Building the Kantorovich potential of seven electrons on 8 sites of a square lattice

A finite lattice model has seven electrons, at most two per site. The sites are A (1,0), B (1,1), C (2,1), D (0,2), E (1,2), F (2,2), G (1,3), H (2,3):

    A
    B C
  D E F
    G H

The Coulomb pair energy 60/r is rounded to w = 60, 42, 30, 27, 20, 19 at squared distances r² = 1, 2, 4, 5, 9, 10. A pair on one site has w = 120. The mean occupations are ρ = A 1, B 1.45, C 0.45, D 0.6, E 1.2, F 1.15, G 0.7, H 0.45. A plan is a mixture of configurations (lists of occupied sites) with these means, and V is the least mean repulsion of any plan. No quantum state with these occupations has less.

The pair energies are
    A   B   C   D   E   F   G   H
A 120  60  42  27  30  27  20  19
B     120  60  42  60  42  30  27
C         120  27  42  60  27  30
D             120  60  30  42  27
E                 120  60  60  42
F                     120  42  60
G                         120  60
H                             120

Given any potential u on the sites, call a configuration's repulsion minus its sum of u its net energy. If c is the lowest of the 1016 net energies, averaging gives V ≥ c + Σ u_i ρ_i. Start from the Hartree potential Σ_j w_ij ρ_j, rounded: u = A 332, B 440, C 351, D 320, E 446, F 399, G 332, H 303. The lowest is ABCDEFG, with c = 890 − 332 − 440 − 351 − 320 − 446 − 399 − 332 = −1730, so V ≥ −1730 + 2682.75 = 952.75.

If every lowest configuration has at most k electrons in a set S, but ρ(S) > k, raising u on S by δ gains δ(ρ(S) − k), until a fuller configuration ties. Each step scans many sets for an S with a large gain. It lists the configurations that are lowest, then one that ties with them soonest and its present net energy.
1. S = EFH has ρ = 2.8 but gets 2 from ABCDEFG. ABCDEFH has 3 there, at 874 − 332 − 440 − 351 − 320 − 446 − 399 − 303 = −1717, so δ = 13. Now u = (332, 440, 351, 320, 459, 412, 332, 316), c = −1756, V ≥ 963.15.
2. S = BEG has ρ = 3.35 but gets at most 3 from ABCDEFG, ABCDEFH. ABBEFGH has 4 there, at 978 − 332 − 440 − 440 − 459 − 412 − 332 − 316 = −1753, so δ = 3. Now u = (332, 443, 351, 320, 462, 412, 335, 316), c = −1765, V ≥ 964.2.
3. S = EF has ρ = 2.35 but gets 2 from ABBEFGH, ABCDEFG. ABBEFFG has 3 there, at 1076 − 332 − 443 − 443 − 462 − 412 − 412 − 335 = −1763, so δ = 2. Now u = (332, 443, 351, 320, 464, 414, 335, 316), c = −1769, V ≥ 964.9.
4. S = BDE has ρ = 3.25 but gets 3 from ABBEFFG, ABBEFGH, ABCDEFG, ABCEEFG, ABCEEFH, ABDEFFG. ABBDEFH has 4 there, at 964 − 332 − 443 − 443 − 320 − 464 − 414 − 316 = −1768, so δ = 1. Now u = (332, 444, 351, 321, 465, 414, 335, 316), c = −1772, V ≥ 965.15.

The lowest configurations can now be mixed into ρ, and such a plan attains the bound:
probability | configuration | repulsion | sum of u
0.25 | ABBDEFH | 964 | 2736
0.25 | ABCDEFG | 890 | 2662
0.15 | ABBEFGH | 978 | 2750
0.15 | ABCEEFG | 1034 | 2806
0.1 | ABDEFFG | 953 | 2725
0.05 | ABBEFFG | 1076 | 2848
0.05 | ABCEEFH | 1015 | 2787
Hence V = 0.25·964 + 0.25·890 + 0.15·978 + 0.15·1034 + 0.1·953 + 0.05·1076 + 0.05·1015 = 965.15, which is 376.01 below the mean field, ½Σ_ij w_ij ρ_i ρ_j ≈ 1341.16. Relative to that 376.01, the gap was 3.3% initially, 0.53% after step 1, 0.25% after step 2 and 0.066% after step 3.

An error in the potential leaves the bound valid, at this price:
change | a lowest configuration | change in c | change in Σ u_i ρ_i | loss
u_B + 5 | ABBDEFH | −10 | 7.25 | 2.75
u_B − 5 | ABCDEFG | 5 | −7.25 | 2.25
u_F + 5 | ABBEFFG | −10 | 5.75 | 4.25
u_F − 5 | ABBDEFH | 5 | −5.75 | 0.75
u_G + 5 | ABBEFFG | −5 | 3.5 | 1.5
u_G − 5 | ABBDEFH | 0 | −3.5 | 3.5
u_C + 5 | ABCDEFG | −5 | 2.25 | 2.75
u_C − 5 | ABBDEFH | 0 | −2.25 | 2.25